Temple's bound or Lehmann's? 5 electrons in 4 orbitals of NCl⁺ at 2.65 Å

NCl⁺, with its nuclei 2.65 Å apart along z. We keep 5 electrons in 4 localized ROHF/cc-pVDZ orbitals of the doublet, and freeze the other 18. Filled in the mean field: 1 = σ(N–Cl), 2 = p(Cl). Half filled: 3 = p(N). Empty: 4 = σ*(N–Cl).
H = Σ h_pq E_pq + ½ Σ (pq|rs) (E_pq E_rs − δ_qr E_ps), where E_pq = a†_p↑ a_q↑ + a†_p↓ a_q↓. It is defined by these rounded integrals, in millihartree, with h_pq = h_qp and (pq|rs) = (qp|rs) = (rs|pq). Any others are small, and are set to zero.
h11 = −2400, h22 = −2071, h33 = −2375, h44 = −2145, h14 = −101, h23 = −15
(11|11) = 548, (11|22) = 263, (11|33) = 556, (11|44) = 364, (22|22) = 553, (22|33) = 192, (22|44) = 430, (33|33) = 749, (33|44) = 309, (44|44) = 451
(12|12) = 6, (13|13) = 30, (14|14) = 130, (23|23) = 1, (24|24) = 25, (34|34) = 9
(11|14) = 129, (11|23) = 8, (22|14) = −108, (22|23) = −12, (33|14) = 184, (33|23) = 13, (44|14) = −51, (44|23) = −5
(12|13) = 2, (12|24) = −12, (12|34) = 1, (13|24) = −1, (13|34) = 16, (14|23) = 8, (24|34) = −1

The aim is a narrow proved window on the lowest doublet level of one symmetry. The exact low levels and their states were computed first, by diagonalization. No proof relies on them, but they were used to pose the problem, and help to choose the symmetry, where to start, which bounds to try or keep and when to stop. A ket such as |2udu⟩ is the normalized, spin-adapted configuration with those occupations n1, n2, …, where u and d are single electrons that raise and lower the running spin by ½ (Condon–Shortley phases, creators in orbital order). Numbers are shown rounded, so 0.00 need not be exactly zero, and bounds are rounded outwards. Any number whose inputs aren't all shown comes from unrounded values, and a list of the lowest or largest may stop within a tie.

Setting up
Every term of H conserves the parity of n2 + n3. E₁ ≤ E₂ ≤ … are the levels of H on the 10 doublet configurations of 5 electrons with n2 + n3 even.
Measure energies from ⟨2udu|H|2udu⟩ = −7728. The mean field of |2udu⟩, F_pq = h_pq + Σ_r n_r [(pq|rr) − ½(pr|rq)], has F11 = −752, F22 = −665.5, F33 = −422.5, F44 = −599.5 and F14 = 76.5, with the rest at most 5 in size.
The lowest diagonal energies:
  |2udu⟩ at 0
  ⟨2uud|H|2uud⟩ = −2(23|23) + (24|24) + (34|34) = −2 + 25 + 9 = 32
  ⟨udu2|H|udu2⟩ = F44 − F11 + ½(44|44) − (11|44) + 1.5(12|12) + ½(14|14) − 1.5(23|23) = −599.5 + 752 + ½·451 − 364 + 1.5·6 + ½·130 − 1.5 = 86.5 (σ → σ*)
  |uud2⟩ at 105.5

A trial state for E₁
Let ψ be the normalized lowest state in a trial space of selected configurations, with the mean μ (an upper bound), the residual r = (H − μ)ψ and the variance σ² = |r|². Select |2udu⟩. Then μ = 0.0 and σ² = 4370. Adding a configuration f, with residual r and Δ = H_ff − μ, should lower μ by the second-order gain √(Δ²/4 + r²) − Δ/2 ≈ r²/Δ. Each addition cancels its share of σ², but brings new residuals.
Candidates to add:
  |220u⟩ (p(N) → p(Cl)): r = −24.7, Δ = 215, gain 2.8, share 14%
  |2uud⟩: r = 13.9, Δ = 32, gain 5.2, share 4%
  |uud2⟩: r = −32.04, Δ = 105.5, gain 9.0, share 23%
  |udu2⟩: r = 46.5, Δ = 86.5, gain 20, share 49%
Add |220u⟩, |uud2⟩ and |udu2⟩, the best three of these for μ. Then μ = −34.49 and σ² = 259. Choosing by gain gives μ = −33.3, σ² = 1630. If the first level is E and the second is at least β > μ, then ⟨(H − E)(H − β)⟩ ≥ 0 gives Temple's bound E ≥ μ − σ²/(β − μ), whose last term is the loss.

How many states to follow
The eigenvalues θ₁ ≤ θ₂ ≤ … of H in a trial space of selected configurations (Ritz values) bound the levels from above. Their unit vectors φ_k, with the largest coefficient positive, have residuals r_k = (H − θ_k)φ_k outside that space. Select |2udu⟩, |2uud⟩, |u220⟩, |220u⟩, |uud2⟩, |udu2⟩ and |u022⟩. Their matrix's lower triangle:
  |2udu⟩: 0
  |2uud⟩: 13.9, 32
  |u220⟩: 0, −2.4, 106
  |220u⟩: −25, 1.2, −16, 215
  |uud2⟩: −32, 2.5, 1.2, −11, 105.5
  |udu2⟩: 46.5, 52.8, −0.71, 4.9, 25, 86.5
  |u022⟩: −12, −1.2, 25, 0, −6.1, 0.71, 386
The lowest Ritz values are −36.2, 5.0, 101.3 and 111.9, and |r₁|² = 57.8. As no β can pass θ₂, Temple's bound for φ₁ must lose at least 57.8/41 = 1.4. Lehmann's bound is Temple's for m states at once. If level m + 1 is at least β > θ_m, then levels 1 to m are at least the eigenvalues, in order, of the matrix L_kl = θ_k δ_kl − r_k·r_l/√((β − θ_k)(β − θ_l)).
Up to E₅, the exact levels have gaps of over 25 above E₁, E₂ and E₃. A proof was sought for each. To show Lehmann's bound, the gap above E₂ was picked, by comparing the results for two or more states. So follow two states.

A lower bound on E₃
A short sum of squares and the bootstrap with a penalty were tried first, without success. Gershgorin's theorem, with positive weights w, comes from a square (w_g c_f ± w_f c_g)² in the amplitudes of each two coupled configurations. Outside a chosen model space, it puts H above the diagonal matrix G_f = H_ff − R_f/w_f, with R_f = Σ |H_fg| w_g over the others outside. If the model space has m configurations, then by min-max level m + 1 is at least the lowest row G_f.
Take |2udu⟩ and |2uud⟩ as the model space. Equal weights give:
  |udu2⟩: 86.5 − (25 to |uud2⟩ + 23 to |u202⟩ + 4.9 to |220u⟩ + 7.8 to 4 others) = 26
  |uud2⟩: 105.5 − (34 to |u202⟩ + 25 to |udu2⟩ + 11 to |220u⟩ + 18.4 to 4 others) = 17
  |u220⟩: 106 − (47 to |022u⟩ + 25 to |u022⟩ + 16 to |220u⟩ + 23 to 4 others) = −5
  |220u⟩: 215 − (227 to |u202⟩ + 30 to |022u⟩ + 16 to |u220⟩ + 17 to 3 others) = −75
The other four rows are at least 12. So E₃ ≥ −75. No weights can lift every row above a configuration's second-order energy, the lowest root of t = H_ff − Σ H_fg²/(H_gg − t), since each neighbour g needs w_g ≥ |H_fg| w_f/(H_gg − t). The lowest root, for |uud2⟩, is t = 105.5 − 25²/(86.5 − t) − 34²/(688 − t) − 11²/(215 − t) − … = 68. The true limit for weights is 48 (computed), the lowest level outside the model space if every coupling is made negative. To reach a target t, start at w = 1 and keep raising each weight to the first whole number above R_f/(H_ff − t).
Take the target t = 40, which bisection finds to be the highest multiple of 5 that weights of up to 10 reach. Five rows fall short, the worst needing 89/65.5 = 1.4 for |uud2⟩, 111/66 = 1.7 for |u220⟩ and 290/175 = 1.7 for |220u⟩. The weights settle at 7 for |u220⟩; 6 for |udu2⟩, |uud2⟩ and |220u⟩; 4 for |022u⟩; 3 for |u022⟩ and |u202⟩; 2 for |202u⟩. For example:
  |u220⟩: 106 − (47·4 to |022u⟩ + 16·6 to |220u⟩ + 138 to 5 others)/7 = 46
  |220u⟩: 215 − (227·3 to |u202⟩ + 30·4 to |022u⟩ + 210 to 4 others)/6 = 46.5
So E₃ ≥ 40.

Trial states for E₁
Select |2udu⟩, |2uud⟩, |u220⟩, |220u⟩, |uud2⟩, |udu2⟩ and |u022⟩, and follow two states. Then θ = (−36.2, 5.0) and |r|² = (57.8, 160). Here φ₁ = 0.83|2udu⟩ − 0.45|udu2⟩ + 0.27|uud2⟩ + 0.17|2uud⟩ + …; φ₂ = 0.87|2uud⟩ − 0.35|udu2⟩ − 0.34|2udu⟩ − 0.05|uud2⟩ + …. With β = 40, L11 = −36.2095 − 57.8/76.2 = −36.97, L22 = 4.99 − 160/35.0 = 0.4 and L12 = −80.1/√(76.2·35.0) = −1.6. Its eigenvalues give E₁ ≥ −37.04 and E₂ ≥ 0.4.

Result
Here φ₁ = 0.83|2udu⟩ − 0.45|udu2⟩ + 0.27|uud2⟩ + 0.17|2uud⟩ + …; φ₂ = 0.87|2uud⟩ − 0.35|udu2⟩ − 0.34|2udu⟩ − 0.05|uud2⟩ + ….
So E₁ lies in [−37.04, −36.2], a window of 0.84. Also E₂ lies in [0.4, 4.99]. Diagonalization gives E₁ = −36.33, E₂ = 4.6 and E₃ = 66 (computed). Even with the exact E₂ as β, Temple's bound for φ₁ would lose 57.8/41 = 1.4.

A second case: 5 electrons in 4 orbitals of NCl⁺ at 2.25 Å

NCl⁺, with its nuclei 2.25 Å apart along z. We keep 5 electrons in 4 localized ROHF/cc-pVDZ orbitals of the doublet, and freeze the other 18. Filled in the mean field: 1 = σ(N–Cl), 2 = p(Cl). Half filled: 3 = p(N). Empty: 4 = σ*(N–Cl).
Now H has these integrals:
h11 = −2627, h22 = −2193, h33 = −2480, h44 = −2266, h14 = −97, h23 = −42
(11|11) = 564, (11|22) = 317, (11|33) = 548, (11|44) = 435, (22|22) = 546, (22|33) = 228, (22|44) = 422, (33|33) = 755, (33|44) = 376, (44|44) = 462
(12|12) = 9, (13|13) = 30, (14|14) = 148, (23|23) = 6, (24|24) = 23, (34|34) = 14
(11|14) = 113, (11|23) = 19, (22|14) = −105, (22|23) = −28, (33|14) = 189, (33|23) = 38, (44|14) = −22, (44|23) = −6
(12|13) = 5, (12|24) = −13, (12|34) = 3, (13|34) = 20, (14|23) = 23, (24|34) = −1

The aim is a narrow proved window on the lowest doublet level of one symmetry. Again the exact levels and states were used to pose the problem, and help to choose the symmetry, where to start, which bounds to try or keep and when to stop.

Setting up
Every term of H conserves the parity of n2 + n3. E₁ ≤ E₂ ≤ … are the levels of H on the 10 doublet configurations of 5 electrons with n2 + n3 odd.
Measure energies from ⟨22u0|H|22u0⟩ = 2h11 + 2h22 + h33 + (11|11) + (22|22) + 4(11|22) + 2(11|33) + 2(22|33) − 2(12|12) − (13|13) − (23|23) = −2·2627 − 2·2193 − 2480 + 564 + 546 + 4·317 + 2·548 + 2·228 − 2·9 − 30 − 6 = −8244. The mean field of |22u0⟩ has F11 = −905, F22 = −797, F33 = −586.5, F44 = −354 and F23 = −18, with the rest at most 2 in size.
The lowest diagonal energies:
  |22u0⟩ at 0, |2u02⟩ at 181, |u2du⟩ at 235, |20u2⟩ at 252

A trial state for E₁
Select |22u0⟩. Then μ = 0.0 and σ² = 24100.
Candidates to add:
  |20u2⟩: r = 23, Δ = 252, gain 2.1, share 2%
  |u2du⟩: r = 23, Δ = 235, gain 2.2, share 2%
  |02u2⟩ (σ² → σ*²): r = 148, Δ = 684, gain 31, share 91%
Add |02u2⟩, the best one of these for μ. Then μ = −30.6 and σ² = 3340. Instead, |20u2⟩ gives μ = −2.1, σ² = 23200; |u2du⟩ gives μ = −2.2, σ² = 21600.

How many states to follow
Select |22u0⟩, |u2du⟩, |2u20⟩, |02u2⟩, |u2ud⟩, |2u02⟩ and |ud2u⟩. Their matrix's lower triangle:
  |22u0⟩: 0
  |u2du⟩: 22.6, 235
  |2u20⟩: −1, 18.4, 363
  |02u2⟩: 148, 76, 0, 684
  |u2ud⟩: −9.8, 116.05, 24.5, 180, 337
  |2u02⟩: 1, 2.1, 14, −5, −3.7, 181
  |ud2u⟩: 16.3, 28.5, −208.6, 12, 0.87, 14.14, 304.5
The lowest Ritz values are −39.3, 107.9, 164.3 and 190.4, and |r₁|² = 1140. As no β can pass θ₂, Temple's bound for φ₁ must lose at least 1140/147 = 7.7.
Up to E₅, the exact levels have gaps of over 25 above E₁, E₂, E₃ and E₄. A proof was sought for each. To show Lehmann's bound, the gap above E₂ was picked, by comparing the results for two or more states, leaving out any that needed a longer proof. So follow two states.

A lower bound on E₃
The bootstrap with a penalty was tried first, without success. Bounds on E₃ were sought with three model spaces from a greedy search, and the one below was picked by its result. Another on E₃ reached β = 84 (computed), but the simpler proof is kept.
Take |22u0⟩ and |2u20⟩ as the model space. Equal weights give:
  |2u02⟩: 181 − (30 to |0u22⟩ + 24 to |uu2d⟩ + 20 to |20u2⟩ + 25 to 4 others) = 82
  |u2du⟩: 235 − (116 to |u2ud⟩ + 76 to |02u2⟩ + 28.5 to |ud2u⟩ + 28.4 to 4 others) = −14
  |u2ud⟩: 337 − (180 to |02u2⟩ + 116 to |u2du⟩ + 28.2 to |0u22⟩ + 38 to 4 others) = −25.2
The other five rows are at least 50. So E₃ ≥ −26. The lowest root, for |u2ud⟩, is t = 337 − 116²/(235 − t) − 180²/(684 − t) − 16²/(252 − t) − … = 136. The true limit for weights is 74 (computed).
Take the target t = 70, which bisection finds to be the highest multiple of 5 that weights of up to 40 reach. Three rows fall short, needing 249/165 = 1.5 for |u2du⟩, 254/234.5 = 1.1 for |ud2u⟩ and 362/267 = 1.4 for |u2ud⟩. The weights settle at 35 for |u2du⟩; 30 for |u2ud⟩; 21 for |ud2u⟩; 18 for |uu2d⟩; 17 for |0u22⟩; 16 for |2u02⟩ and |02u2⟩; 8 for |20u2⟩. For example:
  |u2du⟩: 235 − (116·30 to |u2ud⟩ + 76·16 to |02u2⟩ + 998 to 5 others)/35 = 72
  |u2ud⟩: 337 − (116·35 to |u2du⟩ + 180·16 to |02u2⟩ + 998 to 5 others)/30 = 72
So E₃ ≥ 70.

Trial states for E₁
Select |22u0⟩, |u2du⟩, |2u20⟩, |02u2⟩, |u2ud⟩, |2u02⟩ and |ud2u⟩, and follow two states. Then θ = (−39.28, 107.9) and |r|² = (1140, 15800). Here φ₁ = 0.96|22u0⟩ − 0.23|02u2⟩ + 0.16|u2ud⟩ − 0.08|u2du⟩ + …; φ₂ = 0.69|ud2u⟩ + 0.59|2u20⟩ − 0.33|u2du⟩ − 0.23|2u02⟩ + …. With β = 70, which isn't above θ₂, there's no bound yet.
Large residuals:
  |20u2⟩: H_ff = 252, r₁ = 0.956·23 − 0.16·16 − 0.23·9 + 0.077·9.2 + … = 18, r₂ = 3.8
  |uu2d⟩: H_ff = 457.5, r₁ = 28, r₂ = −0.59·329 + 0.69·108 − 0.23·24 + 0.10·17.5 + … = −124
  |0u22⟩: H_ff = 523, r₁ = −6.7, r₂ = 0.59·148 − 0.69·85.6 − 0.23·30 − 0.33·16 + … = 19
Add |uu2d⟩, the best one of these for the window on E₁. Then θ = (−42.96, 33.44) and |r|² = (306, 460). With β = 70, L11 = −42.955 − 306/113 = −45.66, L22 = 33.441 − 460.2/36.56 = 20.85 and L12 = −84.6/√(113·36.56) = −1.3. Its eigenvalues give E₁ ≥ −45.69 and E₂ ≥ 20.8. Instead, |20u2⟩ gives θ = (−40.45, 107.77), |r|² = (778, 15900), no bound; |0u22⟩ gives θ = (−39.37, 106.82), |r|² = (1040, 14700), no bound.

Result
Here φ₁ = 0.93|22u0⟩ − 0.22|02u2⟩ + 0.16|u2ud⟩ − 0.16|2u20⟩ + …; φ₂ = 0.73|2u20⟩ + 0.47|uu2d⟩ + 0.39|ud2u⟩ + 0.20|22u0⟩ + ….
So E₁ lies in [−45.69, −42.95], a window of 2.74. Also E₂ lies in [20.8, 33.45]. Diagonalization gives E₁ = −43.99, E₂ = 32.2 and E₃ = 154 (computed). Even with the exact E₂ as β, Temple's bound for φ₁ would lose 306/75 = 4.1.